The order of levels in a well with an algebraic tail in three dimensions

(a) A particle in three dimensions has H = −∇² + V with V = −36/(1 + r²)² − 6/(1 + r²)³ (ħ²/2m = 1). Let E(n, ℓ) be the level with n radial nodes and angular momentum ℓ ≥ 0. Place E(1, 0) among the nodeless levels E(0, ℓ).
(b) As in (a), with V = −60/(1 + r²)² − 6/(1 + r²)³.

Bounds are rounded outwards (lower ones down, upper ones up). Percentages come from the rounded numbers as printed.

(a) Sector ℓ = 0. Here ∇²ψ = ψ″ + 2ψ′/r, with weight r². Put y = 1/(1 + r²) ∈ (0, 1], so that y′ = −2ry², r² = 1/y − 1 and V = −36y² − 6y³. Let ξ = P exp(−∫W dr) have one node. States that vanish at ξ's node form a subspace of codimension one, on which Barta's argument works on each side, so E(1, 0) ≥ inf U with U = Hξ/ξ = V + div W − W² + (2WP′ − ∇²P)/P and div W = W′ + 2W/r. W is chosen to cancel the pole, and primes mean d/dr. Take P = y − 23/30 and W = 31ry/7. Then
  2WP′ − ∇²P = 180y³/7 − 138y²/7 = (180y²/7)(y − 23/30)
  V + div W − W² = −744y/49 − 369y²/49 − 6y³
  U = −744y/49 + 891y²/49 − 6y³
  U + 39/10 = 39/10 − 744y/49 + 891y²/49 − 6y³ = (y − 7/12)²(548/49 − 6y) + (17/180 − 37y/392) ≥ 0
so E(1, 0) ≥ −39/10 = −3.9.

Take φ = y^(5/2) and the orthogonal χ = (y − 7/10)φ. Matrix elements are taken as (g, Hh) = ∫(g′h′ + Vgh). Averaging over the normalized φ², ⟨yⁿ⁺¹⟩/⟨yⁿ⟩ = (2n + 7)/(2(n + 5)), so ⟨y⟩ = 7/10, ⟨y²⟩ = 21/40, ⟨y³⟩ = 33/80, ⟨y⁴⟩ = 429/1280 and ⟨y⁵⟩ = 143/512. Then
  (φ, Hφ) = ⟨25y − 61y² − 6y³⟩ = 35/2 − 1281/40 − 99/40 = −17
  (φ, Hχ) = ⟨−35y/2 + 777y²/10 − 334y³/5 − 6y⁴⟩ = −49/4 + 16317/400 − 5511/200 − 1287/640 = −131/128
  (χ, Hχ) = ⟨49y/4 − 7889y²/100 + 7273y³/50 − 383y⁴/5 − 6y⁵⟩ = 343/40 − 165669/4000 + 240009/4000 − 164307/6400 − 429/256 = −151/800
  ‖χ‖² = ⟨49/100 − 7y/5 + y²⟩ = 49/100 − 49/50 + 21/40 = 7/200
The Ritz values solve (E + 17)(E + 151/28) = 429025/14336, so E(0, 0) ≤ −627/56 − √((325/56)² + 429025/14336) < −19.17 and E(1, 0) ≤ −627/56 + √((325/56)² + 429025/14336) < −3.22.

Sector ℓ = 1, where ψ = rf(r) times a harmonic and the weight is r⁴. The state f = y^a has ⟨yⁿ⁺¹⟩/⟨yⁿ⟩ = (4a + 2n − 5)/(2(2a + n)), and kinetic energy 5a(4a − 5)/(2(2a + 1)). So ⟨H⟩ = 5a(4a − 5)/(2(2a + 1)) − 9(4a − 5)(4a − 3)/(2a(2a + 1)) − 3(4a − 1)(4a − 5)(4a − 3)/(16a(a + 1)(2a + 1)), which has a minimum near a = 3.64, and a = 7/2 gives E(0, 1) ≤ 315/32 − 891/56 − 429/224 = −447/56 < −7.98.

Sector ℓ = 2, where ψ = r²f(r) times a harmonic and the weight is r⁶. Here H ≥ inf U with U = V + div W − W² and div W = W′ + 6W/r. For W = 59ry/10,
  div W = 59y/2 + 59y²/5 and W² = 3481y/100 − 3481y²/100
  U = −531y/100 + 1061y²/100 − 6y³
  U + 33/40 = 33/40 − 531y/100 + 1061y²/100 − 6y³ = (y − 7/20)²(8895/1436 − 6y) + (1936/8975)(y − 195/352)² ≥ 0
so E(0, 2) ≥ −33/40 > −0.83.

So E(0, 1) < E(1, 0) < E(0, 2), with −3.90 ≤ E(1, 0) ≤ −3.22, a width of 4.3% of its numerical height above E(0, 0). Numerically (uncertified), E(1, 0) ≈ −3.283, E(0, 0) ≈ −19.181, E(0, 1) ≈ −8.030 and E(0, 2) ≈ −0.710.

(b) Sector ℓ = 0. Here ∇²ψ = ψ″ + 2ψ′/r, with weight r². Put y = 1/(1 + r²) ∈ (0, 1], so that y′ = −2ry², r² = 1/y − 1 and V = −60y² − 6y³. Take P = y − 5/6 and W = 7ry. Then
  2WP′ − ∇²P = 36y³ − 30y² = 36y²(y − 5/6)
  V + div W − W² = −42y + 3y² − 6y³
  U = −42y + 39y² − 6y³
  U + 25/2 = 25/2 − 42y + 39y² − 6y³ = (y − 2/3)²(13 − 6y) + 18(y − 11/18)² ≥ 0
so E(1, 0) ≥ −25/2 = −12.5.

Take φ = y^(7/2) and the orthogonal χ = (y − 11/14)φ. Averaging over the normalized φ², ⟨yⁿ⁺¹⟩/⟨yⁿ⟩ = (2n + 11)/(2(n + 7)), so ⟨y⟩ = 11/14, ⟨y²⟩ = 143/224, ⟨y³⟩ = 715/1344, ⟨y⁴⟩ = 2431/5376 and ⟨y⁵⟩ = 4199/10752. Then
  (φ, Hφ) = ⟨49y − 109y² − 6y³⟩ = 77/2 − 15587/224 − 715/224 = −3839/112
  (φ, Hχ) = ⟨−77y/2 + 2081y²/14 − 828y³/7 − 6y⁴⟩ = −121/4 + 297583/3136 − 49335/784 − 2431/896 = −6259/6272
  (χ, Hχ) = ⟨121y/4 − 32593y²/196 + 26517y³/98 − 921y⁴/7 − 6y⁵⟩ = 1331/56 − 4660799/43904 + 6319885/43904 − 746317/12544 − 4199/1792 = −12395/43904
  ‖χ‖² = ⟨121/196 − 11y/7 + y²⟩ = 121/196 − 121/98 + 143/224 = 33/1568
The Ritz values solve (E + 3839/112)(E + 12395/924) = 3561371/75264, so E(0, 0) ≤ −25181/1056 − √((77107/7392)² + 3561371/75264) < −36.34 and E(1, 0) ≤ −25181/1056 + √((77107/7392)² + 3561371/75264) < −11.35.

Sector ℓ = 1, where ψ = rf(r) times a harmonic and the weight is r⁴. The state f = y^a has ⟨yⁿ⁺¹⟩/⟨yⁿ⟩ = (4a + 2n − 5)/(2(2a + n)), and kinetic energy 5a(4a − 5)/(2(2a + 1)). So ⟨H⟩ = 5a(4a − 5)/(2(2a + 1)) − 15(4a − 5)(4a − 3)/(2a(2a + 1)) − 3(4a − 1)(4a − 5)(4a − 3)/(16a(a + 1)(2a + 1)), which has a minimum near a = 4.86, and a = 5 gives E(0, 1) ≤ 375/22 − 765/22 − 969/352 = −7209/352 < −20.48.

Sector ℓ = 2, where ψ = r²f(r) times a harmonic and the weight is r⁶. Here H ≥ inf U with U = V + div W − W² and div W = W′ + 6W/r. For W = 17ry/2,
  div W = 85y/2 + 17y² and W² = 289y/4 − 289y²/4
  U = −119y/4 + 117y²/4 − 6y³
  U + 26/3 = 26/3 − 119y/4 + 117y²/4 − 6y³ = (y − 2/3)²(455/32 − 6y) + (225/32)(y − 26/45)² ≥ 0
so E(0, 2) ≥ −26/3 > −8.67.

So E(0, 1) < E(1, 0) < E(0, 2), with −12.50 ≤ E(1, 0) ≤ −11.35, a width of 4.6% of its numerical height above E(0, 0). Numerically (uncertified), E(1, 0) ≈ −11.437, E(0, 0) ≈ −36.347, E(0, 1) ≈ −20.525 and E(0, 2) ≈ −8.173.